A spin glass with local fields on the kagome lattice, repeating every 27 sites

The infinite kagome lattice consists of the integer points (x, y) with x and y not both even, with metric R² = x² + xy + y². Spins σ = ±1 have H = −Σ J σσ′ − Σ η σ, with bonds on the pairs at R² = 1. The couplings have periods (6,0) and (0,6). A cell's sites are a (1,0), b (3,0), c (5,0), d (0,1), e (1,1), f (2,1), g (3,1), h (4,1), i (5,1), j (1,2), k (3,2), l (5,2), m (0,3), n (1,3), o (2,3), p (3,3), q (4,3), r (5,3), s (1,4), t (3,4), u (5,4), v (0,5), w (1,5), x (2,5), y (3,5), z (4,5), A (5,5). Two letters name a bond, which may cross into the next cell. Unless listed, J = 1 and η = 0.

Sample 1: J = −1 on ax, bf, gk, pt, sv, sw; η = −1 on r; η = 1 on m, n, A; η = −2 on b, l; η = 2 on e, y.
Sample 2: J = −1 on bz, di, il, jn, ko, mn, pt, uz; η = −1 on a, b, f, s, t; η = 1 on j, k, n; η = −2 on e, h; η = 2 on l.
Sample 3: J = −1 on gh, hk, lr, op; η = −1 on i; η = 1 on t; η = −2 on s, x; η = 2 on b, m, v, z.
Sample 4: J = −1 on by, ci, fg, hi, mu, ns, pt, qr, sw, xy; η = −1 on d, r, w; η = 1 on k, l, x; η = −2 on m, q, s, u, v; η = 2 on o.

Bound each sample's ground-state energy per cell, E₀, over all configurations of the infinite lattice.

Per cell, E = −S + 2W, where S is the sum of the strengths |J| and |η|, and W is that sum over the broken (positive) terms. A loop with a negative product of J, or a path [a…b] with a negative product of J and its two end fields, must break one of these terms. If such loops and paths are weighted so that those through each term add to at most its strength, their total weight is at most W. Those tried here repeat no letter, paths have at most 6 terms, and loops must close in the infinite lattice.

Sample 1 has S = 66. Its shortest candidates have 3 terms ([by], [mr], awx, bfg, ghk, pqt), and the best weights give W ≥ 6. Breaking aw, bf, by, gh, mr, pq in every cell would pay for these, but gives [bzA] no break. Allowing up to 4, 5, 6, 7 terms (13, 36, 96, 116 candidates) gives 9, 10, 52/5, 11.
The certificate puts weight 1 on bfg, ghk, pqt, [by], [bzA], [edl], [lrm], [ruzy], [eawsn], adicvwx, mnosvAu. So E₀ ≥ −66 + 2·11 = −44.
Setting σ = +1 on the whole cell breaks ax, bf, gk, pt, sv, sw, b, l, r (a single letter is a field), so W = 11 and E₀ = −44. The shortest loops and paths proved 55% of W. A ground state can break terms with spare strength only at zero density, and here these are ch, cA, ef, ej, fj, hi, il, jm, jn, ko, kp, lq, op, qr, tx, ty, xy.

Sample 2 has S = 68. Its shortest candidates have 3 terms ([ej], [fj], [hk], [jn], [ns], byz, kop, pqt, uzA), and the best weights give W ≥ 7. Breaking by, hk, ko, ns, pq, uz, j in every cell would pay for these, but gives [adl] no break. Allowing up to 4, 5, 6 terms (22, 53, 146 candidates) gives 8, 10, 11.
The certificate puts weight 1 on byz, uzA, [ej], [edl], [fjmrl]; 1/2 on kop, pqt, [hk], [ns], [hgk], [awsn], adicvw, hilqpk, optxws, [adich], [bgkos], [hilqt]. So E₀ ≥ −68 + 2·11 = −46.
Setting σ = +1 only on j, k, l, m, p, q, r, u breaks bz, di, dl, ej, fj, gk, hk, op, qt, uA, n, so W = 11 and E₀ = −46. The shortest loops and paths proved 64% of W.

Sample 3 has S = 68. Its shortest candidates have 3 terms ([sv], [tx], kop, lqr), and the best weights give W ≥ 4. Breaking ko, lq, sv, tx in every cell would pay for these, but gives [byx] no break. Allowing up to 4, 5, 6 terms (11, 25, 73 candidates) gives 7, 7, 9.
The certificate puts weight 1 on [sv], [icv], [mns], [xyz], bghcAz, dejmrl, hilqpk, optxws, [bfeax]. So E₀ ≥ −68 + 2·9 = −50.
Setting σ = +1 on the whole cell breaks gh, hk, lr, op, i, s, x, so W = 9 and E₀ = −50. The shortest loops and paths proved 44% of W. Strength is spare on ad, aw, by, di, fg, fj, gk, jn, ko, mu, no, qr, qt, ru, ty, uz, uA, vw, vA, b, m, t, z.

Sample 4 has S = 72. Its shortest candidates have 3 terms ([dl], [lq], [lr], [mu], [os], [qr], [sw], [wx], bfg, byz, lqr, mru, nos, pqt, svw, txy), and the best weights give W ≥ 10. Breaking bf, by, mu, os, pq, qr, sv, tx, l, w in every cell would pay for these, but gives [dax] no break. Allowing up to 4, 5, 6 terms (35, 62, 178 candidates) gives 11, 13, 14.
The certificate puts weight 1 on bfg, byz, mru, pqt, svw, txy, [lq], [os], [qr], [wx], [mno], [khcv], [mjns], [dicAu]. So E₀ ≥ −72 + 2·14 = −44.
Setting σ = +1 only on c, g, h, k, o, p, s, y breaks bg, cv, cA, mu, no, pq, qr, sv, ty, yz, l, s, x, so W = 14 and E₀ = −44. The shortest loops and paths proved 71% of W. Strength is spare on ad, ae, aw, ax, de, dl, ef, ej, fj, gh, gk, hi, il, ko, kp, lr, op, uz, vA, zA, u, v.

All this took 0.5 s, with the cell's loops and paths already listed.